Casimir bounds for Mn₆Fe₆ as a 3×4 grid

Sites 1, 4, 6, 7, 9, 12 are Mn²⁺ (s = 5/2); sites 2, 3, 5, 8, 10, 11 are Fe³⁺ (s = 5/2). H = Σ J Sᵢ·Sⱼ over 17 bonds (model values, cm⁻¹):
J = 20 on 2–3, 2–6, 3–7, 6–10, 7–11, 10–11
J = 10 on 1–2, 1–5, 3–4, 4–8, 5–6, 5–9, 7–8, 8–12, 9–10, 11–12
J = 3 on 6–7
Bound E₀, the lowest of its 2.2×10⁹ energies, by splitting H into solvable pieces.

Bounds, including those in the coupled state's steps, are rounded outwards (lower ones down, upper ones up). Gaps, the slack and its shares come from the printed numbers.

If H is a sum of pieces, E₀ is at least the sum of their lowest eigenvalues. S(A) sums the spins on the sites A, so S(A)² = Σ s(s+1) + 2Σ Sᵢ·Sⱼ. Two such spins of sizes a and b, coupled to c (written a ⊗ b → c), have S(A)·S(B) = [c(c+1) − a(a+1) − b(b+1)]/2. Images are under the 4 symmetries generated by (1 4)(2 3)(5 8)(6 7)(9 12)(10 11) and (1 9)(2 10)(3 11)(4 12).

Minimizing each bond, E₀ ≥ −10×10×(5/2)×(5/2 + 1) − 6×20×(5/2)×(5/2 + 1) − 3×(5/2)×(5/2 + 1) = −1951.25. That would need S₆·S(2,5,7,10) = −4×8.75 = −35, below its minimum −27.5.

A star is a site with some of its neighbours. A linear program shares the couplings among stars:
  10 S₂·S(1,3,6) ≥ −10×(5/2)×(15/2 + 1) = −212.5; likewise S₃·S(2,4,7), S₁₀·S(6,9,11) and S₁₁·S(7,10,12)
  10 S₅·S(1,6,9) ≥ −10×(5/2)×(15/2 + 1) = −212.5; likewise S₈·S(4,7,12)
  1.5 S₆·S(2,7,10) ≥ −1.5×(5/2)×(15/2 + 1) = −31.875; likewise S₇·S(3,6,11)
  8.5 S₆·S(2,10) ≥ −8.5×(5/2)×(5 + 1) = −127.5; likewise S₇·S(3,11)
Pairs in several pieces get their full J: 2×10 = 20 on 2–3; 10 + 8.5 + 1.5 = 20 on 2–6; 2×1.5 = 3 on 6–7 (and pairs equivalent by symmetry). So E₀ ≥ −4×212.5 − 2×212.5 − 2×31.875 − 2×127.5 = −1593.75. Bicliques such as S(1,6)·S(2,5) gain nothing.

Any state's mean energy bounds E₀ from above. A collinear state with 2, 4, 5, 7, 10, 12 down satisfies every bond and gives −6×125 − 10×62.5 − 18.75 = −1393.75. In a coupled state Sᵢ acts as gᵢS(A) (projection theorem), with g = 1 at first. Joining A to B adds the energy K times the product S(A)·S(B), where K = Σ J gᵢgⱼ over the bonds between them:
  Align S(1,6,9) to 15/2: g = 1/3.
  Align S(4,7,12) to 15/2: g = 1/3.
  S(1,6,9) with S₅, 15/2 ⊗ 5/2 → 5: product (30 − 63.75 − 8.75)/2 = −21.25, K = 3×10×(1/3) = 10, energy −212.5; g scales by (63.75 − 21.25)/30 = 17/12 and −5/12.
  S(1,5,6,9) with S₁₁, 5 ⊗ 5/2 → 15/2: product (63.75 − 30 − 8.75)/2 = 12.5, K = 0, energy 0; g scales by (30 + 12.5)/63.75 = 2/3 and 1/3.
  S(1,5,6,9,11) with S₁₀, 15/2 ⊗ 5/2 → 5: product (30 − 63.75 − 8.75)/2 = −21.25, K = 20×(17/54) + 10×(17/54) + 20×(1/3) = 145/9, energy −12325/36; g scales by (63.75 − 21.25)/30 = 17/12 and −5/12.
  S(1,5,6,9,10,11) with S₃, 5 ⊗ 5/2 → 15/2: product (63.75 − 30 − 8.75)/2 = 12.5, K = 0, energy 0; g scales by (30 + 12.5)/63.75 = 2/3 and 1/3.
  S(1,3,5,6,9,10,11) with S₂, 15/2 ⊗ 5/2 → 5: product (30 − 63.75 − 8.75)/2 = −21.25, K = 10×(289/972) + 20×(1/3) + 20×(289/972) = 2525/162, energy < −331.21; g scales by (63.75 − 21.25)/30 = 17/12 and −5/12.
  S(1,2,3,5,6,9,10,11) with S₈, 5 ⊗ 5/2 → 15/2: product (63.75 − 30 − 8.75)/2 = 12.5, K = 0, energy 0; g scales by (30 + 12.5)/63.75 = 2/3 and 1/3.
  S(1,2,3,5,6,8,9,10,11) with S(4,7,12), 15/2 ⊗ 15/2 → 0: product (0 − 63.75 − 63.75)/2 = −63.75, K = 10×(17/54)×(1/3) + 20×(17/54)×(1/3) + 3×(4913/17496)×(1/3) + 3×10×(1/3)×(1/3) + 20×(289/972)×(1/3) + 10×(289/972)×(1/3) > 9.7355, energy < −620.63.
So E₀ ≤ −212.5 − 12325/36 − 331.21 − 620.63 < −1506.7, with S = 0.

method | certified E₀ | relative gap to −1545.8
17 bonds | ≥ −1951.3 | 26%
+ 50 stars | ≥ −1593.8 | 3.1%
+ 6 bicliques | ≥ −1593.8 | 3.1%
+ mixtures of S(A)², S(B)², S(A)·S(B) on pairs, ≤ 6 connected sites, stars or bicliques (0.2 s) | ≥ −1593.8 | 3.1%
SDP, ⟨O†O⟩ ≥ 0 for O linear in the spins (22 moments, <0.1 s) | ≥ −1951.3 | 26%
SDP, O quadratic (621 moments, 0.5 s) | ≥ −1547.8 | 0.13%
collinear | ≤ −1393.7 | 9.8%
coupled | ≤ −1506.7 | 2.5%
matrix-product state (80 multiplets kept, S = 0, 2 s) | ≤ −1545.8 | 0

Uncertified ⟨Sᵢ·Sⱼ⟩, averaged over images, in the matrix-product state (coupled state in brackets): −6.83 (−6.50) on 1–2, −7.20 (−7.08) on 1–5, −6.93 (−7.08) on 2–3, −6.99 (−6.50) on 2–6, −6.52 (−7.08) on 5–6, −5.98 (−5.97) on 6–7. The last split's slack, −1545.8 + 1593.75 = 47.95, divides among its pieces by how far their means in that state (from unrounded correlations) exceed their minima:
piece | mean | minimum | share with images
10 S₂·S(1,3,6) | −207.47 | −212.5 | 42%
8.5 S₆·S(2,10) | −118.9 | −127.5 | 36%
10 S₅·S(1,6,9) | −209.15 | −212.5 | 14%
1.5 S₆·S(2,7,10) | −29.95 | −31.875 | 8%